Free energy of polydisperse hard rods on the square lattice

Each edge of the infinite square lattice is empty (0) or carries a bond (1). A vertex has Boltzmann weight 2 with no bond; 1 with one bond or two bonds in line; and is otherwise forbidden. Bound κ = lim Z^(1/N), where Z sums these weights on a rectangle of N vertices, with the outgoing edges free. The free energy per vertex is −kT ln κ.

Bounds are rounded outwards (lower ones down, upper ones up), and the gaps between them come from the printed numbers.

Let λₙ and μₙ be the growth factors of Z per row on an open strip and on a cylinder, with rows of n vertices. Building Z column by column instead uses a matrix S that is symmetric, because the weights are mirror symmetric. Rayleigh's principle for S, with half of a strip as trial vector, gives κ^(n−m) ≥ λₙ/λₘ for even m < n, and tr Sⁿ gives κⁿ ≤ μₙ for even n (Calkin–Wilf).

Each growth factor is the top eigenvalue of a transfer matrix T, in which a row stands for the n edges that lead to the next. Rows equivalent under spatial symmetry form one class. Entry (i, j) sums the weights of all rows of class j that can follow one of class i. Rows that are forbidden, or that nothing can follow, are left out.

With no vertices a row is one free edge, so λ₀ = 2.
Strip of 1, on 0, 1: T = [5 1; 1 1], so λ₁ = 3 + √5 ≈ 5.2361.
Strip of 2, on 00, 01, 11: T = [13 6 1; 3 4 1; 1 2 1] has the characteristic factor x³ − 18x² + 48x − 16, so λ₂ ≈ 14.838.
Cylinder of 2, joined both ways round, on 00, 01, 11: T = [7 4 1; 2 3 1; 1 2 1] has the characteristic factor x² − 9x + 2, so μ₂ = (9 + √73)/2 ≈ 8.7720.
Strip of 3, on 000, 001, 010, 011, 101, 111: T = [34 16 9 6 2 1; 8 10 3 4 2 1; 9 6 9 6 1 1; 3 4 3 4 1 1; 2 4 1 2 2 1; 1 2 1 2 1 1] maps (254, 76, 88, 35, 24, 14) to (10916, 3258, 3782, 1508, 1032, 602), so 3258/76 ≤ λ₃ ≤ 1508/35. Numerically, λ₃ ≈ 42.965.
Cylinder of 3, on 000, 001, 011, 111: T = [18 15 6 1; 5 9 5 1; 2 5 4 1; 1 3 3 1] maps (26, 10, 5, 3) to (651, 248, 125, 74), so 74/3 ≤ μ₃ ≤ 651/26. Numerically, μ₃ ≈ 24.966.
Strip of 4, on 0000, 0001, 0010, 0011, 0101, 0110, 0111, 1001, 1011, 1111: T = [89 42 48 16 12 9 6 5 4 1; 21 26 14 10 8 3 4 5 4 1; 24 14 33 11 9 9 6 2 3 1; 8 10 11 9 5 3 4 2 3 1; 6 8 9 5 7 3 4 2 3 1; 9 6 18 6 6 9 6 1 2 1; 3 4 6 4 4 3 4 1 2 1; 5 10 4 4 4 1 2 5 4 1; 2 4 3 3 3 1 2 2 3 1; 1 2 2 2 2 1 2 1 2 1] maps (150, 45, 54, 22, 17, 25, 10, 14, 7, 4) to (18775, 5649, 6745, 2695, 2143, 3143, 1257, 1719, 857, 503), so 857/7 ≤ λ₄ ≤ 2143/17. Numerically, λ₄ ≈ 125.10.
Cylinder of 4, on 0000, 0001, 0011, 0101, 0111, 1111: T = [47 52 20 8 8 1; 13 27 14 6 7 1; 5 14 10 4 6 1; 4 12 8 5 6 1; 2 7 6 3 5 1; 1 4 4 2 4 1] maps (107, 41, 20, 17, 10, 6) to (7783, 2956, 1443, 1231, 728, 431), so 431/6 ≤ μ₄ ≤ 728/10. Numerically, μ₄ ≈ 72.478.

Each eigenvalue lies between a Rayleigh quotient and the largest ratio (Tv)ᵢ/vᵢ of a positive vector (Collatz–Wielandt), and what follows uses those enclosures unrounded, or the exact values. The table skips some odd n, takes the best m, and gives the least gap so far in ln κ over the estimated entropy, Δ ≈ 0.726 per vertex.
n | m | κ ≥ | κ ≤ | gap/Δ | time
1 | 0 | 2.6180 | – | – | <0.01 s
2 | 0 | 2.7237 | 2.9618 | 12% | <0.01 s
3 | 2 | 2.8957 | – | 3.1% | <0.01 s
4 | 2 | 2.9036 | 2.9178 | 0.67% | <0.01 s
5 | 4 | 2.9156 | – | 0.10% | <0.01 s
6 | 4 | 2.91610 | 2.91693 | 0.039% | <0.01 s
8 | 6 | 2.916852 | 2.916901 | 0.0023% | <0.01 s
10 | 8 | 2.9168967 | 2.9168996 | 0.00014% | <0.01 s
12 | 10 | 2.916899330 | 2.916899495 | 7.8×10⁻⁶% | 0.02 s
13 | 12 | 2.916899477 | – | 8.5×10⁻⁷% | 0.02 s

The trial vector may also weight the states 0, 1 along each side of the strip: (5, 2) lifts √(λ₂/λ₀) from 2.7237 to 2.9153, and (5, 2) lifts √(λ₄/λ₂) from 2.903679 to 2.916885.

Altogether 2.916899477 ≤ κ ≤ 2.916899495, so 1.0705212292 ≤ ln κ ≤ 1.0705212354. With all weights raised to the powers 1 ∓ 0.0002, μ₁₂ gives κ ≤ 2.916698817 and κ ≤ 2.917100209. As ln κ is convex in that power, chords to κ ≥ 2.916899477 bound its slope, the mean log weight per vertex: 0.343972 ≤ ⟨ln w⟩ ≤ 0.344073. So the entropy has 0.72644 ≤ ln κ − ⟨ln w⟩ ≤ 0.72655.